Lower bounds from spin-reflection positivity for a 12-site piece of the triangular lattice in the attractive Hubbard model

The sites, with one orbital each, lie on a triangular grid:

     1       2
   3   4   5   6
 7   8       9  10
      11  12

The 18 nearest-neighbour bonds are 3–4–5–6, 7–8, 9–10, 11–12, 1–3, 1–4, 2–5, 2–6, 3–7, 3–8, 4–8, 5–9, 6–9, 6–10, 8–11 and 9–12. The Hamiltonian is H = −t Σ hᵢⱼ + U Σ nᵢ↑nᵢ↓, where hᵢⱼ = Σσ (c†ᵢσ cⱼσ + h.c.) hops along a bond. Here t = 1 and U = −3, so energies are in units of t.

E(N) is the lowest energy of this finite lattice model with N electrons. We certify E(12) and its even neighbours.

Bounds are rounded outwards (lower ones down, upper ones up), unless marked ≈. Differences and percentages come from the printed numbers.

Every multiplet of 12 electrons has a state with six of each spin. Its amplitudes form a 924×924 matrix W, indexed by the up and down occupations a and b. H acts as L(W) = TW + WT + D∘W, where T is the one-body operator for six spinless fermions, ∘ multiplies entries and D(a, b) = −3a·b. So D is minus a Gram matrix.

Replacing a Hermitian W by |W| can't raise that term and changes no other, so some lowest state has W₀ ⪰ 0 (Lieb). If W ≻ 0 and L(W) ⪰ eW, then E(12) tr(W₀W) = tr(W₀L(W)) ≥ e tr(W₀W). This matrix form of Barta's bound needs only 924×924 factorizations for 853,776 amplitudes. The one-electron levels are −3.303, −2.823, −1.414, −0.618 (twice), 0.242, 0.303, 1.262, 1.414, 1.618 (twice) and 2.319. W = 1 has L(W) = 2T − 18, so the lowest six give e ≈ 2×(−8.534) − 18 = −35.068. The best determinant found gives −27.07804 and a converged Lanczos vector −28.31935. Errors below are measured from the latter, as shares of the correlation energy between the two, 1.24131.

The matrix exp(−βT) is a number-projected BCS state, and multiplying its entries by exp(−gD), a Gutzwiller factor, keeps it positive. With tr W² = 1 and δ = 10⁻⁷ added to the diagonal, the largest e and the Rayleigh quotient bracket E(12) (a dash is below −100):

β | g = 0 | g = 0.05 | g = 0.1 | g = 0.2 | g = 0.3
0.3 | [−30.4, −25.7] | [−30.8, −25.2] | [−31.2, −24.5] | [−31.9, −23.3] | [−32.5, −22.1]
0.5 | [−42, −27.1] | [−29.5, −26.9] | [−29.9, −26.5] | [−30.7, −25.4] | [−31.5, −24.0]
0.7 | [–, −27.50] | [−35.6, −27.63] | [−29.12, −27.51] | [−30.0, −26.6] | [−30.8, −25.3]
1.5 | [–, −27.0] | [−67, −27.71] | [−38.3, −28.07] | [−29.9, −28.01] | [−29.9, −27.0]
3 | [–, −26.5] | [−81, −27.32] | [−51, −27.81] | [−41, −28.01] | [−38.3, −27.32]
10 | [–, −26.4] | [–, −27.2] | [–, −27.72] | [–, −27.96] | [−89, −27.32]

The best lower bound here, at β = 0.7 and g = 0.1, errs by 65%, and the best upper bound, at β = 1.5 and g = 0.1, by 20%. The latter state's own lower bound is worse than that of W = 1. Lanczos vectors grown from W = 1 needn't be positive, so δ is tuned for their lower bounds.

steps | least eigenvalue of W | δ | E(12) ≥ | error | E(12) ≤ | error
4 | −0.03 | 0.1 | −31.53 | 259% | −26.528 | 144%
8 | −0.007 | 0.1 | −29.80 | 119% | −28.094 | 18%
12 | −0.002 | 0.03 | −31.05 | 220% | −28.286 | 2.7%
16 | −6×10⁻⁴ | 0.003 | −30.04 | 139% | −28.307 | 0.99%
24 | −5×10⁻⁴ | 0.003 | −29.42 | 89% | −28.31853 | 0.066%
32 | −2×10⁻⁶ | 10⁻⁴ | −28.50 | 15% | −28.31934 | 0.00081%

After 98 Lanczos steps, W's eigenvalues begin 0.738, 0.383, 0.229, 0.189 and 0.185. With δ = 10⁻⁹ it proves −28.31936 ≤ E(12) ≤ −28.31935, in 12 s. Other sectors go the same way.

N | size of W | free electrons | E(N) ≥ | E(N) ≤ | E(N) − E(N − 2)
6 | 220 | −15.080 | −18.5403 | −18.5402 | –
8 | 495 | −16.316 | −22.1607 | −22.1606 | [−3.6205, −3.6203]
10 | 792 | −17.552 | −25.6306 | −25.6305 | [−3.4700, −3.4698]
12 | 924 | −17.068 | −28.3194 | −28.3193 | [−2.6889, −2.6887]
14 | 792 | −16.462 | −30.7691 | −30.7690 | [−2.4498, −2.4496]
16 | 495 | −13.938 | −32.3403 | −32.3402 | [−1.5713, −1.5711]

So at N = 12 the next pair costs 0.2389 to 0.2393 more than the last, against 0.122 for free electrons.